Boundary terms in a cluster bound for the Hubbard model on the chain of linked pentagons at n = 1/2

Spin-½ electrons move on an infinite one-dimensional lattice with sites A, B, C, D and E in each cell. Each cell's bonds, with the far end's cell offset in brackets, are of four types:
  α (in pentagons): A–B, C–D, with t = 1
  β (in pentagons): A–E, D–E, with t = 1
  γ (in pentagons): B–C, with t = 1
  δ (links): D–A(1), with t = 0.5
Coordination numbers are 3 for A and D, and 2 for B, C and E.

  H = −Σ_bonds t T_ij + Σ_sites U d_i,

with T_ij = Σ_σ (c†_iσ c_jσ + h.c.), n_i = n_i↑ + n_i↓ and d_i = n_i↑ n_i↓. Here U = 4. There are n = 1/2 electrons per site, or 5/2 per cell, and e is the ground-state energy per site.

Take the cluster B0 C0 D0 E0 A1, with sites numbered 1 to 5 in that order. Sites are named by position, so B1 is site B of cell 1. Which equalities between the means of equivalent operators raise its lower bound on e most, starting from equal weights?

Bounds are rounded outwards (lower ones down, upper ones up). Gaps and percentages come from the printed numbers.

Averaging a ground state over the lattice's symmetries keeps its energy and gives equivalent terms equal means. The equivalent sites are A ~ D and B ~ C. So if a cluster operator h has the same total coefficient, for each type of term, as one cell of H − μ Σ n_i, then 5e − 2.5μ = ⟨h⟩, which is at least the lowest level λ of h over all sectors of particle number and Sᶻ. Each bound has its own best μ, and a cluster's means refer to a mixture of the lowest states of h with the right density. The cluster has the bonds α 23, β 34, γ 12, δ 35. Equal weights give
  h = −2(T_23 + T_34) − T_12 − 0.5 T_35 + 4(d_1 + d_2 + d_3 + d_4 + d_5) − μ[(n_1 + n_2 + n_3 + n_4 + n_5)],
and e ≥ −1.0175 at μ ≈ −0.26. The largest sector has 100 states. Some of the means that should agree are (uncertified)
  d_3 0.115, d_5 0.0003;
  d_1 0.004, d_2 0.046;
  n_3 0.806, n_5 0.107;
  n_1 0.417, n_2 0.618.

Upper bounds come from trial states. Uncorrelated sites, filled at random so as to minimize just the on-site terms, have energy 0. A Hartree–Fock state in a doubled cell (local spins up to 0.22, a net spin of 0.07 per site, densities that differ by up to 0.15 on equivalent sites) gives e ≤ −0.6807. Matrix-product states of bond dimension 16, 40 and 100 give e ≤ −0.7631, −0.7650 and −0.7655. A gap is the distance from a lower bound to −0.7655, relative to the energy 0.7655 gained over the uncorrelated sites.

If operators F and G are equivalent in the lattice, a multiple of F − G may be added to h, and the best one forces ⟨F⟩ = ⟨G⟩. We write S_i for the spin at i, X_ij = Σ_σ (c†_iσ c_jσ + h.c.) n_i,−σ, Y_ij = Σ_σ (c†_iσ c_jσ + h.c.)(n_i,−σ − n_j,−σ)² and R_kij = c†_k↑ c†_k↓ (c_i↓ c_j↑ + c_j↓ c_i↑) + h.c. For the five types of operator whose means disagree most, among simple ones on up to three orbitals, imposing just the most violated relation gives
  T_24 − T_14, with mean 0.727: e ≥ −0.9552;
  n_3 − n_5, with mean 0.699: e ≥ −0.9586;
  n_1 T_24 − n_2 T_14, with mean 0.412: e ≥ −1.0019;
  Y_24 − Y_14, with mean 0.324: e ≥ −0.9655;
  n_2 − n_1, with mean 0.201: e ≥ −1.0086.
Each step below makes such trials and keeps the best, reoptimizing all coefficients. An arrow is a translation, and ~ another symmetry.
step | F | G | their sites | ⟨F⟩, ⟨G⟩ before | both after | lower bound | its rise as a share of the starting gap
1 | T_24 | T_14 | C0 E0 ~ B0 E0 | 0.856, 0.129 | 0.492 | −0.9552 | 25%
2 | n_3 | n_5 | D0 ~ A1 | 0.762, 0.170 | 0.576 | −0.9184 | 15%
3 | S_1·S_4 | S_2·S_4 | B0 E0 ~ C0 E0 | −0.070, −0.150 | −0.109 | −0.9110 | 2.9%
4 | d_3 | d_5 | D0 ~ A1 | 0.050, 0.002 | 0.029 | −0.8869 | 10%
5 | Y_24 | Y_14 | C0 E0 ~ B0 E0 | 0.278, 0.245 | 0.265 | −0.8851 | 0.7%
6 | X_53 | X_35 | A1 D0 ~ D0 A1 | 0.139, 0.099 | 0.104 | −0.8845 | 0.2%
7 | n_1 | n_2 | B0 ~ C0 | 0.459, 0.449 | 0.453 | −0.8844 | 0.04%
8 | R_124 | R_214 | B0 C0 E0 ~ C0 B0 E0 | 0.132, 0.128 | 0.131 | −0.8842 | 0.1%

At step 4 the largest mismatch, 0.073 between X_35 and X_53, would have gained 0.0041, against 0.0241 for the one kept. Steps 1, 3, 5, 6 and 8 bring in operators that h did not contain. Rounded to three decimals, the final certificate, at μ = −0.543, adds to h
  0.645(T_24 − T_14) + 0.581(n_3 − n_5) + 0.142(S_1·S_4 − S_2·S_4) + 3.999(d_3 − d_5) + 0.696(Y_24 − Y_14) + 0.174(X_53 − X_35) + 0.121(n_1 − n_2) + 0.272(R_124 − R_214).
With 0, 1, 2, … electrons the lowest levels are about 0.00, −2.03, −3.063, −3.064, −3.064, −2.88, −1.58, 1.96, 6.79, 14.77, 25.43. The proved minimum gives e ≥ [−3.0643 − 0.543 × 2.5]/5 ≥ −0.8844. A separate certificate, not shown, has less rounded coefficients, and its own minimum over all particle numbers gives −0.8842.

Optimizing the weights of H's terms imposes 4 relations and gives −0.8929. Whole families, with P_ij = c†_i↑ c†_i↓ c_j↓ c_j↑ + h.c. and S_ij = ½ c†_i σ c_j + h.c. (σ being the Pauli matrices), add to that:
family | more relations | lower bound | share of that gap closed
+ X_ij | 4 | −0.8876 | 4.2%
+ Y_ij | 1 | −0.8881 | 3.8%
+ T_ij | 1 | −0.8896 | 2.6%
+ S_i·S_j | 1 | −0.8897 | 2.5%
+ n_k S_i·S_j | 1 | −0.8898 | 2.4%
+ S_k·S_ij | 1 | −0.8900 | 2.3%
+ P_ij | 1 | −0.8906 | 1.8%
+ n_k T_ij | 1 | −0.8910 | 1.5%
+ n_i d_j | 4 | −0.8916 | 1.0%
+ d_k T_ij | 1 | −0.8919 | 0.8%
+ R_kij | 1 | −0.8928 | 0.1%
+ the families on up to two orbitals together | 14 | −0.8841 | 6.9%
+ the families on up to three orbitals together | 20 | −0.8840 | 7.0%
The first eight families' largest mismatches at the optimized weights are X_42 0.140 against X_41 0.110; Y_24 0.278 against Y_14 0.213; T_24 0.807 against T_14 0.706; S_1·S_4 −0.079 against S_2·S_4 −0.116; n_2 S_1·S_4 0.003 against n_1 S_2·S_4 −0.010; S_1·S_24 −0.140 against S_2·S_14 −0.171; P_24 0.030 against P_14 0.021; n_1 T_24 0.256 against n_2 T_14 0.196.
The families n_i n_j, d_i d_j and d_k S_i·S_j, with three relations in all, gain next to nothing alone and have no row. The last row took 0.2 s from a warm start, and the eight chosen relations reach 99.9% of its gain over their starting point.

The gap 0.1185 of the best bound splits among the terms of H by the difference of their uncertified means:
term | coefficient per site | mean in the bound | in the best trial state | part of the gap
d_i on A and D | 1.6 | 0.031 | 0.027 | −0.006
d_i on B and C | 1.6 | 0.0151 | 0.0150 | −0.0002
d_i on E | 0.8 | 0.015 | 0.010 | −0.004
T_ij on α bonds | −0.4 | 0.913 | 0.877 | 0.014
T_ij on β bonds | −0.4 | 0.964 | 0.742 | 0.089
T_ij on γ bonds | −0.2 | 0.862 | 0.697 | 0.033
T_ij on δ bonds | −0.1 | 0.467 | 0.541 | −0.007

Result: −0.8840 ≤ e ≤ −0.7655, a gap of 15%. The lower bound comes from adding the families on up to three orbitals together, by a separate certificate that is not shown. The best mean-field energy found, −0.6807, is too high by 0.0848 to 0.2033.